Sum-rule bounds on the π polarizability of pentalene

Pentalene, C₈H₆, has the SMILES C1=CC2=CC=CC2=C1, whose order numbers its heavy atoms. It is held planar, with these (y, z) in Å and their images under (y, z) → (−y, −z): C1 (−0.07, 2.17), C2 (−1.18, 1.40), C3 (−0.73, 0), C4 (−1.14, −1.30). Hydrogens lie on the outer bisectors, with C–H = 1.09 Å. Ĥ is the Coulomb Hamiltonian of 8 π electrons (46 more are frozen) in 8 orbitals: π₁² π₂² π₃² π₄² of Hartree–Fock (RHF) in cc-pVDZ, and the 4 virtual π combinations closest to the STO-3G space. Its rounded integrals define a finite-basis problem, not the continuum one. Energies are in Eh, with totals counted from E(RHF) = −306.369 Eh. The Fock levels are π₁ −0.526 (21% each on C3 and C7), π₂ −0.411 (25% each on C1 and C5), π₃ −0.328 (24% each on C4 and C8), π₄ −0.273 (19% each on C1 and C5), π₅ 0.106 (21% each on C4 and C8), π₆ 0.315 (25% each on C1 and C5), π₇ 0.404 and π₈ 0.419 (32% each on C3 and C7). Percentages are uncertified weights of orbitals on atoms and, below, of vectors in excitations i → a of the RHF determinant (only the largest are listed).

ψ is the lowest of 900 ¹Ag states (in C₂h). An excited state n, at ω above it, has strength s = |⟨n|Z|ψ⟩|², where Z sums the electrons' coordinates. Bound α_zz = 2Σs/ω, and likewise α_yy, in atomic units, from the sums m_k = Σsωᵏ, which are expectation values in ψ, and a sharp floor under ω. Bounds are rounded outwards. Widths are taken from the printed bounds; other table entries, intermediate steps and diagnostics use unrounded values.

Z takes ψ into 864 excited ¹Bu states, as 36% π₃ → π₅, 25% π₄ → π₆ and 14% π₂ → π₅. The lowest (37% π₃ → π₅) has ω ≥ Δ = 0.249. Both ψ and Δ come from an untimed diagonalization, and are then verified. The sums are m₀ = 6.80830, m₁ = 2.86356, m₂ = 1.26024 and m₃ = 0.585514. Putting every ω at Δ gives Unsöld's α_zz ≤ 2m₀/Δ = 13.617/0.249 ≈ 54.7. The mean is a₁ = m₁/m₀ = 0.42060, so by convexity α_zz ≥ 13.617/0.42060 ≈ 32.3. With the variance b₁² = m₂/m₀ − a₁² ≈ 0.00820, the worst case is a 2×2 matrix with elements a₁, b₁ and a* that has one level at Δ. That needs a* = 0.249 + 0.00820/(0.42060 − 0.249) ≈ 0.2968, so α_zz ≤ 13.617/(0.42060 − 0.00820/0.2968) ≈ 34.7. From m₃ the true element is a₂ ≈ 0.5727, and 13.617/(0.42060 − 0.00820/0.5727) ≈ 33.51 is a lower bound again. In general the sums through m_2k fix k Lanczos steps, and α_zz = 2m₀/(a₁ − b₁²/(a₂ − b₂²/…)). As the derivatives of 1/ω alternate in sign, this is too low when cut off after a_k (Gauss), and too high when closed by the a* that puts a pole at Δ (Radau):
k | a_k | b_k | a* | α_zz ≥ | ≤ | width/middle
1 | 0.4206 | 0.09056 | 0.2968 | 32.3 | 34.7 | 7.2%
2 | 0.5727 | 0.2881 | 0.5498 | 33.51 | 33.95 | 1.3%
3 | 0.9140 | 0.4034 | 0.6959 | 33.739 | 33.839 | 0.30%
4 | 1.124 | 0.4447 | 0.7113 | 33.791 | 33.815 | 0.071%
5 | 1.259 | 0.5652 | 0.8317 | 33.8026 | 33.8091 | 0.019%

The 5 steps take 2 ms. At k = 2, Gauss puts the rounded strengths 5.594 at 0.378 and 1.215 at 0.615, and Radau 0.863 at 0.249, 5.793 at 0.435 and 0.152 at 0.859. The uncertified spectrum's main lines are 1.45 at 0.381 (20% π₃ π₄ → π₅²), 1.31 at 0.428 (46% π₄ → π₆) and 1.75 at 0.473 (18% π₃ → π₇). Radau's pole at Δ gives 20% of its bound, but the real level only 5.8% of α_zz. The upper side has 32% of the unrounded slack. The oscillator strengths sum to 2m₁ = 5.73, against 8 active electrons.

Y takes ψ into 864 excited ¹Bu states, as 30% π₂ → π₅, 25% π₃ → π₇ and 14% π₄ → π₆. The lowest (37% π₃ → π₅) has ω ≥ Δ = 0.249. Here m₀ = 4.301, so α_yy ≤ 8.602/0.249 ≈ 34.6, and then:
k | a_k | b_k | a* | α_yy ≥ | ≤ | width/middle
1 | 0.4945 | 0.08847 | 0.2809 | 17.3 | 18.5 | 6.7%
2 | 0.6363 | 0.2935 | 0.4914 | 17.84 | 18.02 | 1.0%
3 | 0.9559 | 0.4258 | 0.6393 | 17.915 | 17.956 | 0.23%

By each table's last row, the difference α_zz − α_yy lies in [15.8466, 15.8941], and its sign is settled at k = 1. At a frequency ν < 0.249, 2/ω becomes 1/(ω − ν) + 1/(ω + ν). At k = 5, the ν² coefficient of α_zz lies in [238.4, 239.9], and α_zz(ν) in:
ν | k = 1 | k = 2 | k = 5
0.075 | [33.4, 36.5] | [34.78, 35.46] | [35.211, 35.230]
0.15 | [37.0, 44.1] | [39.2, 41.6] | [40.49, 40.65]
0.22 | [44.5, 83.5] | [49.1, 67.9] | [55.1, 59.5]